Weighted clusters for the spin-1 Heisenberg model with single-ion anisotropy on the J₁–J₂–J₃ triangular lattice, J = (1, −0.6, 0.2), Δ = 1, D = −0.5

Spins 1 sit on the infinite J₁–J₂–J₃ triangular lattice. Its 2D cell has one site (A), and A(1,0) is A shifted by (1,0) cells. Each cell's nine bonds form three symmetry classes:
class 1, J₁ = 1: A–A(1,0), A–A(0,1), A–A(1,−1) (first neighbours, making a connected net)
class 2, J₂ = −0.6: A–A(1,1), A–A(2,−1), A–A(1,−2) (second neighbours, making separate nets)
class 3, J₃ = 0.2: A–A(2,0), A–A(0,2), A–A(2,−2) (third neighbours, making separate nets)
H = Σ J (SˣᵢSˣⱼ + SʸᵢSʸⱼ + Δ SᶻᵢSᶻⱼ) + D Σ (Sᶻᵢ)² counts each bond once, with Δ = 1, D = −0.5 and ħ = 1. Bound the ground-state energy per site, e.

Bounds are rounded outwards (lower ones down, upper ones up). Gaps and percentages come from the printed numbers.

Let t₁, t₂, t₃ be the means of ⟨SˣSˣ + SʸSʸ⟩ over each class, z₁, z₂, z₃ those of ⟨SᶻSᶻ⟩ over each class and q that of ⟨(Sᶻ)²⟩ over the sites. Then e = 3t₁ − 1.8 t₂ + 0.6 t₃ + 3z₁ − 1.8 z₂ + 0.6 z₃ − 0.5 q. One bond splits by its total Sᶻ, with levels −2, 1, −1, −1, 1, 1 in class 1; −0.6, 1.2, 0.6, 0.6, −0.6, −0.6 in class 2; −0.4, 0.2, −0.2, −0.2, 0.2, 0.2 in class 3. (Sᶻ)² is 0 or 1. Term by term, e ≥ −3 × 2 − 3 × 0.6 − 3 × 0.4 − 0.5 = −9.5000.

Any state bounds e from above. These repeat a unit along the given cell vectors, perhaps with commuting or disjoint gates on top, so that interval arithmetic can evaluate them on the infinite lattice.
optimized unit | repeated by | e ≤
three unentangled spins | (1,1) (1,−2) | −3.9796
one 10-site and one 8-site cluster | (4,−2) (1,4) | −4.0602
one 9-site cluster joined by three 3-site gates | (3,0) (0,3) | −4.1061

For Anderson's cluster bound, spread one cell's total couplings, 3 for t₁, −1.8 for t₂, 0.6 for t₃, 3 for z₁, −1.8 for z₂, 0.6 for z₃ and −0.5 for q, over the matching terms in a cluster, to make an operator W. Averaged over its symmetry copies, ⟨W⟩ = e in the ground state, so e ≥ λ for its lowest eigenvalue λ. The weights can be tuned, and other terms added with weights that cancel over equivalent places, since neither changes that average. These are five of 38 clusters tried with tuned weights, each the best trade-off of bound and simplicity in its size range, except III, picked as a weaker contrast:
I, a tetrahedron: A, A(1,0), A(−1,0), A(0,−1)
II, a 5-site simplex: A, A(1,0), A(−1,0), A(0,1), A(0,−1)
III, a 6-site simplex: A, A(0,1), A(2,0), A(1,1), A(1,−1), A(2,−1)
IV, A with six of its 18 neighbours: A, A(1,0), A(−1,0), A(0,1), A(0,−1), A(1,−1), A(−1,1)
V, a 5-site simplex with four of its 30 neighbours: A, A(1,0), A(−1,0), A(0,1), A(0,−1), A(1,−1), A(−1,1), A(2,−2), A(−2,2)

The table has certified lower bounds on e, with the number of free weights in brackets. The gap is from a row's best bound to the best trial state's energy, relative to 3.7728, that state's depth below the infinite-temperature energy −1/3.
cluster | sites | bonds by class | equal weights | tuned weights | added pair terms | added three-site terms | gap | seconds
I | 4 | 4+1+1 | −5.6709 | −5.0834 (9) | −4.9673 (12) | −4.9593 (20) | 23% | 0.2
II | 5 | 6+2+2 | −5.1486 | −4.8382 (3) | −4.8382 (4) | −4.8381 (6) | 19% | 0.7
III | 6 | 6+6+3 | −7.0032 | none free | none free | none free | 77% | 0.3
IV | 7 | 12+6+3 | −5.2112 | −4.5512 (3) | −4.5487 (4) | −4.5469 (11) | 12% | 1
V | 9 | 14+10+5 | −5.0459 | −4.4162 (19) | −4.4149 (27) | not run | 8.2% | 14
On V, tuned weights close 67% of the gap from −5.0459 and added pair terms 0.14%. The 5 sites of II beat the 6 of III by 2.1651.

Number the sites of IV from 1 to 7. Each row's terms share its weight evenly.
for | terms | equal weight | mean in a ground state of that W | tuned weight
t₁ | 1–2, 1–3, 1–4, 1–5, 1–6, 1–7 | 1.5 | −0.231 | 2.5
t₁ | 2–4, 2–6, 3–5, 3–7, 4–7, 5–6 | 1.5 | −0.740 | 0.5
t₂ | 2–5, 2–7, 3–4, 3–6, 4–6, 5–7 | −1.8 | 0.578 | −1.8
t₃ | 2–3, 4–5, 6–7 | 0.6 | −0.713 | 0.6
z₁ | 1–2, 1–3, 1–4, 1–5, 1–6, 1–7 | 1.5 | −0.105 | 2.5
z₁ | 2–4, 2–6, 3–5, 3–7, 4–7, 5–6 | 1.5 | −0.488 | 0.5
z₂ | 2–5, 2–7, 3–4, 3–6, 4–6, 5–7 | −1.8 | 0.422 | −1.8
z₃ | 2–3, 4–5, 6–7 | 0.6 | −0.477 | 0.6
q | 1 | −1/14 | 0.630 | −0.2
q | 2, 3, 4, 5, 6, 7 | −3/7 | 0.716 | −0.3
Equal weights let t₁ be −0.740 on 2–4 but −0.231 on the equivalent 1–2. Tuning gives these two terms the weights 0.083 and 0.42, and both means become −0.406 in a mixture of the tuned W's lowest states. For total Sᶻ = 0, 1, 2, 3, 4, W's lowest levels are −4.5498, −4.5448, −4.5527, −4.5039, −4.3476, and no other sector goes below the least of them. With these rounded weights, interval Cholesky factorization proves W ≥ −4.5527, so e ≥ −4.5527. The table's −4.5512 comes from a separate certificate, with the weights tuned to seven decimals.

That optimum still tells apart operators that the lattice makes equivalent. Added terms equalize the set below.
added terms | mean beforehand | weight
(Sᶻ₁)²(Sᶻ₂)², (Sᶻ₁)²(Sᶻ₄)², (Sᶻ₁)²(Sᶻ₆)², (Sᶻ₁)²(Sᶻ₃)², (Sᶻ₁)²(Sᶻ₅)², (Sᶻ₁)²(Sᶻ₇)² | 0.488 | −0.362
(Sᶻ₃)²(Sᶻ₅)², (Sᶻ₃)²(Sᶻ₇)², (Sᶻ₂)²(Sᶻ₄)², (Sᶻ₅)²(Sᶻ₆)², (Sᶻ₂)²(Sᶻ₆)², (Sᶻ₄)²(Sᶻ₇)² | 0.499 | 0.362
The ten earlier weights are now 2.422, 0.578, −1.8, 0.6, 2.422, 0.578, −1.8, 0.6, 0.111, −0.611. With this rounding, W ≥ −4.5489, so e ≥ −4.5489, a gain of 0.0038. The table's −4.5487 comes from a separate certificate, with the weights tuned to seven decimals.

The best lower bound is the table's entry for V with added pair terms, whose certificate isn't printed. So −4.4149 ≤ e ≤ −4.1061, which is 0.1265 to 0.4353 below the unentangled state's −3.9796.
uncertified mean | optimum of cluster V | best trial state | difference × coefficient in e
t₁ | −0.3841 | −0.2965 | 0.2628
t₂ | 0.5651 | 0.4675 | 0.1757
t₃ | −0.3472 | −0.2342 | 0.0678
z₁ | −0.2527 | −0.2653 | −0.0378
z₂ | 0.4301 | 0.5041 | −0.1332
z₃ | −0.2403 | −0.2526 | −0.0074
q | 0.7206 | 0.7596 | −0.0195
The last column adds up to 0.3084, which differs from cluster V's gap of 0.3088 owing to rounding.

Retuning cluster IV, without added terms, at other values of D gives these bounds, beside some of its uncertified means:
D | e ≥ | q
−1.1 | −4.9852 | 0.74
−0.9 | −4.8389 | 0.73
−0.7 | −4.6942 | 0.72
−0.3 | −4.4102 | 0.70
−0.1 | −4.2722 | 0.68
0.3 | −4.0116 | 0.62
Used as a trial state at another D, the original ground state has energy e + (q)(D + 0.5), which can't be below that row's bound. Since e ≤ −4.1061, D = 0.3 gives q ≥ (−4.0116 + 4.1061)/0.8 ≥ 0.118.